Squares of spin sums for a Heisenberg magnet on a graph of seven sites and eleven bonds

Site i has spin sᵢ and spin vector Sᵢ (ħ = 1). Enclose the lowest eigenvalue E₀ of
  (a) H = 3S₁·S₂ + 3S₁·S₃ + 3S₁·S₄ + 3S₂·S₃ + 3S₂·S₄ + 2S₃·S₅ + 2S₃·S₆ + 2S₄·S₅ + 2S₄·S₆ + 2S₅·S₇ + 2S₆·S₇, with all spins 3/2
  (b) H = 3S₁·S₂ + 3S₁·S₃ + 3S₁·S₄ + 3S₂·S₃ + 3S₂·S₄ + S₃·S₅ + S₃·S₆ + S₄·S₅ + S₄·S₆ + 2S₅·S₇ + 2S₆·S₇, with spin 5/2 on sites 1, 2, 3 and 4; 2 on sites 5, 6 and 7

Bounds are rounded outwards (lower ones down, upper ones up). Percentages come from the rounded numbers as printed, and those for product states are rounded up.

(a) Each Sᵢ² is a number, so any diagonal may be added to the matrix of couplings. The diagonal (3, 3, 10, 10, 6, 6, 4) makes it positive semidefinite:
  2H + 3S₁² + 3S₂² + 10S₃² + 10S₄² + 6S₅² + 6S₆² + 4S₇² = (S₅ + S₆ + 2S₇)² + 3(S₁ + S₂ + S₃ + S₄)² + (1/5)(2S₃ + 2S₄ + 5S₅ − S₆)² + (6/5)(S₃ + S₄ + 2S₆)² + 5(S₃ − S₄)².
So E₀ ≥ −[3·(15/4) + 3·(15/4) + 10·(15/4) + 10·(15/4) + 6·(15/4) + 6·(15/4) + 4·(15/4)]/2 = −315/4 = −78.75. Not every square can vanish:
  (S₅ + S₆ + 2S₇)² ≥ 3. With A = S₅ + S₆ and B = S₇ it equals 2(A + B)² − A² + 2B², which is least when A + B, A and B have the spins 1/2, 2 and 3/2.
  (S₃ + S₄ + 2S₆)² ≥ 3. With A = S₃ + S₄ and B = S₆ it equals 2(A + B)² − A² + 2B², which is least when the spins are 1/2, 2 and 3/2.
  (S₃ − S₄)² ≥ 3. With A = S₃ and B = S₄ it equals −(A + B)² + 2A² + 2B², which is least when the spins are 3, 3/2 and 3/2.
This adds [3 + (6/5)·3 + 5·3]/2, and E₀ ≥ −67.95.

For an upper bound, take coherent spins in a plane, with sites 1 to 7 at 0°, 0°, 180°, 180°, 0°, 0°, 180°. Each bond gives its coupling times sᵢsⱼ times a cosine. Leaving out any zeros, ⟨H⟩ = 27/4 + (27/4)·(−1) + (27/4)·(−1) + (27/4)·(−1) + (27/4)·(−1) + (9/2)·(−1) + (9/2)·(−1) + (9/2)·(−1) + (9/2)·(−1) + (9/2)·(−1) + (9/2)·(−1) = −189/4 = −47.25. For classical vectors of lengths sᵢ the same identity gives H ≥ −189/4, so this is a classical ground state.

To do better, take the state with
  S₃ + S₄ + S₇ (spin 9/2) and S₁ + S₂ + S₅ + S₆ (spin 6) coupled to spin 3/2 up, with scalar product −63/2 and ⟨S₁ᶻ⟩ = ⟨S₂ᶻ⟩ = ⟨S₅ᶻ⟩ = ⟨S₆ᶻ⟩ = 21/20, ⟨S₃ᶻ⟩ = ⟨S₄ᶻ⟩ = ⟨S₇ᶻ⟩ = −9/10
In a group of sites at its largest spin p, Sᵢ acts as sᵢ/p times the group's spin, and an inner bond gives sᵢsⱼ. The moments follow from a rule: if spins p and q are coupled to total spin S with Sᶻ = S, the first has the mean z component [S(S+1) + p(p+1) − q(q+1)]/(2S + 2). This gives ⟨H⟩ = 3·(9/4) + 3·(−21/8) + 3·(−21/8) + 3·(−21/8) + 3·(−21/8) + 2·(−21/8) + 2·(−21/8) + 2·(−21/8) + 2·(−21/8) + 2·(−21/8) + 2·(−21/8) = −225/4 = −56.25.

Hence −67.95 ≤ E₀ ≤ −56.25, a gap of 21% of the trial energy's depth below the spectrum's mean (at 0). Numerically (uncertified) E₀ ≈ −57.1868, so the lower bound has 92% of the slack.

(b) The diagonal (3, 3, 8, 8, 4, 4, 4) makes the couplings positive semidefinite:
  2H + 3S₁² + 3S₂² + 8S₃² + 8S₄² + 4S₅² + 4S₆² + 4S₇² = (S₅ + S₆ + 2S₇)² + 3(S₁ + S₂ + S₃ + S₄)² + (1/3)(S₃ + S₄ + 3S₅ − S₆)² + (2/3)(S₃ + S₄ + 2S₆)² + 4(S₃ − S₄)².
So E₀ ≥ −[3·(35/4) + 3·(35/4) + 8·(35/4) + 8·(35/4) + 4·6 + 4·6 + 4·6]/2 = −529/4 = −132.25. Also
  (S₅ + S₆ + 2S₇)² ≥ 4. With A = S₅ + S₆ and B = S₇ it equals 2(A + B)² − A² + 2B², which is least when the spins are 1, 3 and 2.
  (S₃ + S₄ + 2S₆)² ≥ 4. With A = S₃ + S₄ and B = S₆ it equals 2(A + B)² − A² + 2B², which is least when the spins are 1, 3 and 2.
  (S₃ − S₄)² ≥ 5. With A = S₃ and B = S₄ it equals −(A + B)² + 2A² + 2B², which is least when the spins are 5, 5/2 and 5/2.
This adds [4 + (2/3)·4 + 4·5]/2, and E₀ ≥ −1427/12 ≥ −118.9167.

For an upper bound, take coherent spins in a plane, with sites 1 to 7 at 0°, 0°, 180°, 180°, 0°, 0°, 180°. Then ⟨H⟩ = 75/4 + (75/4)·(−1) + (75/4)·(−1) + (75/4)·(−1) + (75/4)·(−1) + 5·(−1) + 5·(−1) + 5·(−1) + 5·(−1) + 8·(−1) + 8·(−1) = −369/4 = −92.25. For classical vectors the same identity gives H ≥ −371/4, so no product state is more than 0.6% deeper.

To do better, take the state with
  S₁ + S₂ + S₅ + S₆ (spin 9) and S₃ + S₄ + S₇ (spin 7) coupled to spin 2 up, with scalar product −70 and ⟨S₁ᶻ⟩ = ⟨S₂ᶻ⟩ = 50/27, ⟨S₃ᶻ⟩ = ⟨S₄ᶻ⟩ = −5/3, ⟨S₅ᶻ⟩ = ⟨S₆ᶻ⟩ = 40/27, ⟨S₇ᶻ⟩ = −4/3
This gives ⟨H⟩ = 3·(25/4) + 3·(−125/18) + 3·(−125/18) + 3·(−125/18) + 3·(−125/18) − 50/9 − 50/9 − 50/9 − 50/9 + 2·(−40/9) + 2·(−40/9) = −1255/12 ≤ −104.5833.

Hence −118.9167 ≤ E₀ ≤ −104.5833, a gap of 14% of the trial energy's depth below the spectrum's mean (at 0).